Ground state of a quantum graph with one independent loop and seven Dirichlet ends

The wires are AB, AC, BD, CE, DF, FG, GH, GI, GJ, HL, IK, IL, AO, BO, CO, DO, FO, HO, LO of length 1. On each, the Hamiltonian is −d²/dx². At an end marked O, ψ = 0. At the vertices A to L, ψ is continuous and its outgoing slopes add up to zero. Bound the lowest level λ₁.

Bounds are rounded outwards (lower ones down, upper ones up), and the tabulated energies are rounded up. Gaps come from the printed bounds.

The total length is 19, and cutting CE, GJ or IK would isolate a part from O, so rearrangement onto an interval with one free end gives λ₁ ≥ π²/1444 ≥ 0.00683.

The torsion function w solves −w″ = 1. Its vertex values, named after the vertices, obey Σ(own − neighbour's)/ℓ = Σℓ/2, summed over a vertex's wires, of lengths ℓ:

6A − 2B − 2C = 3
−2A + 6B − 2D = 3
−2A + 6C − 2E = 3
−2B + 6D − 2F = 3
−2C + 2E = 1
−2D + 6F − 2G = 3
−F + 4G − H − I − J = 2
−2G + 6H − 2L = 3
−2G + 6I − 2K − 2L = 3
−2G + 2J = 1
−2I + 2K = 1
−2H − 2I + 6L = 3

So (A, B, C, D, E, F, G, H, I, J, K, L) = (406, 410, 445, 461, 566, 610, 1006, 697, 1106, 1127, 1227, 722)/242.

wire | ℓ | w, with x from the first end | maximum | ∫w | ∫w²
AB | 1 | 203/121 + 125x/242 − x²/2 | 1.811 at x = 125/242 | 1.769 | 3.13
AC | 1 | 203/121 + 80x/121 − x²/2 | 1.896 at x = 80/121 | 1.842 | 3.40
BD | 1 | 205/121 + 86x/121 − x²/2 | 1.947 at x = 86/121 | 1.883 | 3.55
CE | 1 | 445/242 + x − x²/2 | 2.339 at E | 2.172 | 4.74
DF | 1 | 461/242 + 135x/121 − x²/2 | 2.521 at F | 2.296 | 5.31
FG | 1 | 305/121 + 47x/22 − x²/2 | 4.157 at G | 3.422 | 11.94
GH | 1 | 503/121 − 94x/121 − x²/2 | 4.157 at G | 3.602 | 13.11
GI | 1 | 503/121 + 221x/242 − x²/2 | 4.574 at x = 221/242 | 4.447 | 19.79
GJ | 1 | 503/121 + x − x²/2 | 4.657 at J | 4.490 | 20.19
HL | 1 | 697/242 + 73x/121 − x²/2 | 3.062 at x = 73/121 | 3.015 | 9.09
IK | 1 | 553/121 + x − x²/2 | 5.070 at K | 4.904 | 24.07
IL | 1 | 553/121 − 263x/242 − x²/2 | 4.570 at I | 3.860 | 15.11
AO | 1 | 203/121 − 285x/242 − x²/2 | 1.678 at A | 0.922 | 1.09
BO | 1 | 205/121 − 289x/242 − x²/2 | 1.694 at B | 0.930 | 1.11
CO | 1 | 445/242 − 162x/121 − x²/2 | 1.839 at C | 1.003 | 1.29
DO | 1 | 461/242 − 170x/121 − x²/2 | 1.905 at D | 1.036 | 1.38
FO | 1 | 305/121 − 489x/242 − x²/2 | 2.521 at F | 1.344 | 2.34
HO | 1 | 697/242 − 288x/121 − x²/2 | 2.880 at H | 1.523 | 3.01
LO | 1 | 361/121 − 601x/242 − x²/2 | 2.983 at L | 1.575 | 3.22

For a positive function, the least value of −w″/w is a lower bound (Barta), so λ₁ ≥ 1/max w ≥ 0.1972. As a trial state, w gives λ₁ ≤ ∫w/∫w² ≈ 46.04/146.9, at most 0.3135.

Grounding one more vertex (ψ = 0 there) gives a lowest level of at most λ₂. The new torsion function peaks at 5.033 for A, 169/34 for B, 5.054 for C, 4.780 for D, 5.063 for E, 33/8 for F, 2.292 for G, 3.467 for H, 2.365 for I, 3.762 for J, 3.423 for K and 3.264 for L. With G grounded it has A = 141/89, B = 130/89, C = 319/178, D = 231/178, E = 204/89, F = 83/89, H = 25/26, I = 22/13, J = 1/2, K = 57/26, L = 18/13 and peaks at E, so Barta gives λ₂ ≥ 0.436.

With more digits, the energy of w is 46.036/146.85 ≈ 0.31349, and its variance is 19/146.85 − 0.31349² ≈ 0.03111. Temple's bound is 0.31349 − 0.03111/(0.436 − 0.31349), so λ₁ ≥ 0.0595, no better than Barta's 0.1972. Each further step solves −v″ = w and replaces w by v. The table gives its energy and variance, and Temple's bound both with λ₂ ≥ 0.436 and with λ₂ ≥ 0.623, which an exact count of levels proves.

step | upper | variance | lower, with 0.436 | with 0.623 | smaller gap/upper | time so far
1 | 0.3135 | 0.03111 | 0.0595 | 0.2129 | 32% | <1 ms
2 | 0.2808 | 0.00264 | 0.2637 | 0.2730 | 2.8% | 3 ms
3 | 0.2751 | 0.00047 | 0.2721 | 0.2737 | 0.51% | 5 ms
4 | 0.274023 | 8.9×10⁻⁵ | 0.27347 | 0.27376 | 0.096% | 8 ms